Hydrogen in a hard sphere with a transverse electric field and a magnetic field

In atomic units and without spin, H = ½(p + A)² − 1/r + 0.05x, with A = 0.2(−y, x, 0), in the continuum ball r < 6, with ψ = 0 at its wall. Enclose E, the lowest level with even parity in z. Levels are counted within that sector.

Bounds are rounded outwards (lower ones and floors down, upper ones up). Gaps come from the printed numbers.

Split off U = 0.05x + 0.02(x² + y²), which is at least −0.3 in the ball. The rest, including 0.2L_z, separates, and local energies bound its first levels:
level | orbital (m) | at least | with U = −0.3
1 | 1s | −0.4993 | −0.7993
2 | 2p (−1) | −0.2556 | −0.5556
3 | 3d (−2) | −0.2197 | −0.5197
4 | 4f (−3) | −0.1785 | −0.4785
5 | 5g (−4) | −0.1125 | −0.4125
6 | 6h (−5) | −0.0171 | −0.3171
7 | 2s | 0.0127 | −0.2873
8 | 7i (−6) | 0.1092 | −0.1908
9 | 2p (1) | 0.1444 | −0.1556
10 | 3d (0) | 0.1803 | −0.1197
11 | 4f (−1) | 0.2215 | −0.0785

Try f = (6 − r)Y(0, 0), where Y(ℓ, m) are normalized spherical harmonics with Condon–Shortley signs.
  xY(0, 0) = r[−(√6/6)Y(1, 1) + (√6/6)Y(1, −1)], and ⟨r⟩ = 3.
  (x² + y²)Y(0, 0) = r²[(2/3)Y(0, 0) − (2√5/15)Y(2, 0)], and ⟨r²⟩ = 72/7.
With ⟨½p²⟩ = 5/36 and ⟨1/r⟩ = 5/12, E ≤ 5/36 − 5/12 + 24/175 ≤ −0.1406, and the variance is 0.1437. Temple's bound E ≥ ⟨H⟩ − variance/(ρ − ⟨H⟩) needs a floor ρ under level 2 but above ⟨H⟩, and −0.5556 is too low.

To raise it, replace U by sU − 0.3(1 − s), so that every level rises with s. A floor ρ for one level then stays valid at larger s. There, each negative root of (H − ρ)v = μ(H − ρ)²v in a basis gives a floor ρ + 1/μ for one of the levels below (Lehmann). With 455 polynomials, and each s chosen beforehand from their Ritz values:
s | floor used | new floors, from level 1 | seconds, given the matrices
0.05 | −0.0785 for level 11 | −0.7824, −0.5326, −0.4926, −0.4487, −0.3808, −0.2839, −0.2640, −0.1565, −0.1323, −0.0980 | 0.09
0.1 | −0.0980 for level 10 | −0.7656, −0.5103, −0.4658, −0.4188, −0.3491, −0.2508, −0.2411, −0.1222, −0.1092 | 0.09
0.25 | −0.1222 for level 8 | −0.7153, −0.4460, −0.3879, −0.3299, −0.2540, −0.1744, −0.1514 | 0.09
0.35 | −0.1744 for level 6 | −0.6820, −0.4046, −0.3376, −0.2717, −0.1910 | 0.09
0.45 | −0.1910 for level 5 | −0.6488, −0.3640, −0.2882, −0.2145 | 0.09
0.55 | −0.2145 for level 4 | −0.6158, −0.3240, −0.2398 | 0.09
0.7 | −0.2398 for level 3 | −0.5665, −0.2649 | 0.09
With ρ = −0.2649 as the floor for level 2, the single function f still gives nothing. Four orthogonal functions, each normalized, do better:
function | row of H | row of H² | coefficient
(6 − r)Y(0, 0) | −0.141, 0.311, 0.065, 0 | 0.1635, −0.0417, 0.0088, 0.0347 | 10
(6 − r)(r − 3)Y(0, 0) | 0.311, 0.160, 0.043, 0.056 | −0.0417, 0.4761, 0.0523, 0.0808 | −5
r(6 − r)Y(1, −1) | 0.065, 0.043, 0.040, 0.284 | 0.0088, 0.0523, 0.1176, 0.2742 | −2
r(6 − r)(r − 15/4)Y(1, −1) | 0, 0.056, 0.284, 0.561 | 0.0347, 0.0808, 0.2742, 1.0199 | 1
That mixture has ⟨H⟩ ≈ −43.915/130 ≈ −0.338, ⟨H²⟩ ≈ 33.396/130 ≈ 0.2569 and variance 0.143, so −2.3 ≤ E ≤ −0.3.

Lehmann's lower bound is Temple's for the best mixture. Here it and Ritz's upper bound use polynomials in r, x, y and z that vanish at the wall, and Δ ≈ 0.319 is the distance to level 2.
degree | functions | Lehmann from −0.2649 | Ritz | gap/Δ | seconds, given the matrices
1 | 1 | no bound | −0.1406 | – | 0.004
2 | 4 | −2.5 | −0.3 | 6.9 | 0.006
3 | 10 | −1.04 | −0.43 | 1.9 | 0.005
4 | 20 | −0.64 | −0.46 | 0.56 | 0.004
5 | 35 | −0.487 | −0.468 | 0.060 | 0.005
7 | 84 | −0.468516 | −0.468421 | 3.0e-4 | 0.008
9 | 165 | −0.46842267 | −0.46842236 | 9.7e-7 | 0.02
The first floor, −0.5556, is below E itself.

The best function has ⟨x⟩ ≈ −0.163 (f has 0) and ⟨x² + y²⟩ ≈ 1.67 (f has 6.86), and its largest weights are 0.99000 on Y(0, 0), 0.00758 on Y(1, −1), 0.00166 on Y(1, 1), 6.0e-4 on Y(2, 0) and 1.2e-4 on Y(2, −2) (uncertified).

Scaling the applied fields:
factor | steps in s | level 2's floor before | after | lower | upper
0.1 | 0 | −0.1056 | −0.1056 | −0.498944 | −0.498943
0.3 | 1 | −0.2056 | −0.1053 | −0.496295 | −0.496294
0.7 | 3 | −0.4056 | −0.1652 | −0.483582 | −0.483581
1 | 7 | −0.5556 | −0.2649 | −0.468423 | −0.468422
At factor 1.3 no bound was found.